Eleven strictly correlated electrons in a super-Gaussian cloud with a Gaussian core

In continuous three-dimensional space, eleven electrons have a density ρ that is the sum of a part ∝ exp(−r²), holding 1, and a part ∝ exp(−r³/27), holding 10. Pairs at distance d repel with w = 1/d. V is the least mean repulsion of any plan, a joint distribution of the 11 positions with density ρ.

Bounds on V are rounded outwards (lower ones down, upper ones up), and percentages come from the printed numbers unless stated otherwise. Each ⟨1/r⟩_k is rounded up.

A simple plan puts electron k in the k-th concentric shell of unit charge, in a random direction. By Newton's theorem it sees the inner ones as central charges, so V ≤ Σ(k − 1)⟨1/r⟩_k ≤ 1·0.765 + 2·0.596 + 3·0.503 + 4·0.442 + 5·0.396 + 6·0.360 + 7·0.329 + 8·0.299 + 9·0.269 + 10·0.228 ≤ 18.8.

Upper bounds. The mean number N(r) within r is 1, 2, … at r = 1.10, 1.51, 1.85, 2.14, 2.40, 2.66, 2.91, 3.19, 3.52, 3.96. Cut ρ into 2200 thin shells of equal weight, deal them into 200 equally likely configurations, optimize each one's angles and rotate it at random. Placing electrons at N(r) = t, 1 + t, 2 + t, … for 0 < t < 1 gives V ≤ 15.9344, the zigzag t, 2 − t, 2 + t, 4 − t, 4 + t, … gives 15.8995, and annealing the deal gives 15.8936 (8 s).

Lower bounds. Suppose w ≥ g = u(r) + u(r′) + Σ_{l≤L} K_l(r, r′) P_l(cos θ) at all radii and mutual angles θ, where each kernel K_l is positive semidefinite. Summed over all pairs and self-pairs, its term is a sum of squared multipole moments, which average at least those of ρ (zero for l > 0). So V ≥ 10∫ρu + ½∬ρρK₀ − ½Σ∫ρK_l(r, r). A semidefinite program finds g in 20 radial splines, and interval arithmetic checks it everywhere, lowering it slightly where needed. Gaps to the best plan are relative to its repulsion:
L | unknowns | V ≥ | gap | time | g at r = r′ = 2.5
0 | 210 | 11.8268 | 26% | 6 s | 0.200
1 | 420 | 15.1610 | 4.6% | 7 s | 0.281 + 0.117 cos θ
2 | 630 | 15.7200 | 1.1% | 9 s | 0.307 + 0.158 cos θ + 0.051 P₂
3 | 840 | 15.8745 | 0.12% | 10 s | 0.322 + 0.184 cos θ + 0.082 P₂ + 0.024 P₃
4 | 1050 | 15.8749 | 0.12% | 12 s | 0.323 + 0.186 cos θ + 0.084 P₂ + 0.026 P₃
Terms of g under 0.0005 in size are left out.

So 15.8749 ≤ V ≤ 15.8936. What follows is uncertified. In the best plan, multipole fluctuations account for 5% of the unrounded gap (l = 1), 8% (l = 2), 4% (l = 3) and 2% (l = 4). The rest is any other l, w − g on the plan's pairs, and discretization.

The bound's derivative approximates the Kantorovich potential v = δV/δρ; a trap −v would balance the repulsion. The last three columns are averages over the best plan, for an electron at r and for the count within r:
r | N(r) | ρ | v − v(4.7) | r² × outward force | distance to nearest neighbour | count's variance
0.59 | 0.20 | 0.21 | 2.29 | 0.12 | 2.0 | 0.16
0.89 | 0.59 | 0.17 | 2.17 | 0.39 | 2.1 | 0.24
1.4 | 1.70 | 0.11 | 1.87 | 1.28 | 2.0 | 0.24
1.8 | 2.85 | 0.078 | 1.60 | 2.26 | 2.1 | 0.32
2.1 | 3.87 | 0.065 | 1.39 | 3.07 | 2.2 | 0.11
2.4 | 5.00 | 0.054 | 1.19 | 3.89 | 2.3 | 0.34
2.7 | 6.17 | 0.043 | 0.988 | 4.67 | 2.5 | 0.30
2.9 | 6.95 | 0.036 | 0.863 | 5.16 | 2.6 | 0.18
3.3 | 8.36 | 0.023 | 0.631 | 6.01 | 2.8 | 0.77
3.6 | 9.22 | 0.016 | 0.473 | 6.53 | 3.0 | 0.29
4.2 | 10.36 | 0.0057 | 0.195 | 7.38 | 3.3 | 0.24
4.7 | 10.79 | 0.0019 | 0 | 7.92 | 3.8 | 0.17

How closely the rounded series for g follow w at r = r′ = 2.5:
θ | w | L = 1 | L = 2 | L = 4
15° | 1.532 | 0.394 | 0.505 | 0.599
30° | 0.773 | 0.382 | 0.476 | 0.545
45° | 0.523 | 0.364 | 0.431 | 0.471
60° | 0.400 | 0.340 | 0.380 | 0.394
75° | 0.329 | 0.311 | 0.328 | 0.329
90° | 0.283 | 0.281 | 0.282 | 0.281
105° | 0.252 | 0.251 | 0.246 | 0.250
120° | 0.231 | 0.223 | 0.222 | 0.231
150° | 0.207 | 0.180 | 0.202 | 0.206
180° | 0.200 | 0.164 | 0.200 | 0.195

Each program's dual is a relaxed pair distribution. In any plan 11 + 2⟨Σ_{i<j} P_l(cos θ)⟩ is a mean square, but these distributions need to keep it nonnegative only for l ≤ L:
l | L = 1 | L = 2 | L = 4 | plan
1 | 0.3 | 0.04 | 0.02 | 0.03
2 | −40 | 1.6 | 1.5 | 1.5
3 | 26 | −28 | 1.5 | 0.9
4 | 44 | 51 | 0.9 | 2.5
5 | −6 | −0.4 | 36 | 35
6 | −10 | 28 | 11 | 11

Some of the plan's configurations, as radii and angles from the outermost, with their repulsion before rounding:
5.0 at 0°, 3.1 at 88°, 3.0 at 89°, 3.0 at 89°, 2.7 at 134°, 2.6 at 134°, 2.6 at 134°, 1.8 at 53°, 1.7 at 53°, 1.7 at 53°, 0.46 at 176°: repulsion 16.0
4.4 at 0°, 3.8 at 83°, 3.1 at 134°, 3.1 at 94°, 2.8 at 83°, 2.6 at 135°, 2.4 at 130°, 1.9 at 53°, 1.7 at 61°, 1.4 at 52°, 0.69 at 151°: repulsion 15.9
4.1 at 0°, 3.9 at 79°, 3.6 at 137°, 3.2 at 106°, 2.6 at 76°, 2.5 at 123°, 2.2 at 136°, 2.0 at 59°, 1.7 at 63°, 1.3 at 51°, 0.83 at 145°: repulsion 15.9
4.0 at 0°, 3.9 at 144°, 3.3 at 76°, 3.2 at 99°, 2.9 at 83°, 2.5 at 124°, 2.2 at 133°, 2.0 at 62°, 1.5 at 59°, 1.3 at 51°, 0.95 at 145°: repulsion 15.9
4.2 at 0°, 3.5 at 142°, 3.5 at 142°, 3.5 at 76°, 2.7 at 75°, 2.7 at 75°, 2.1 at 81°, 2.1 at 81°, 1.5 at 131°, 1.1 at 131°, 1.1 at 5°: repulsion 15.9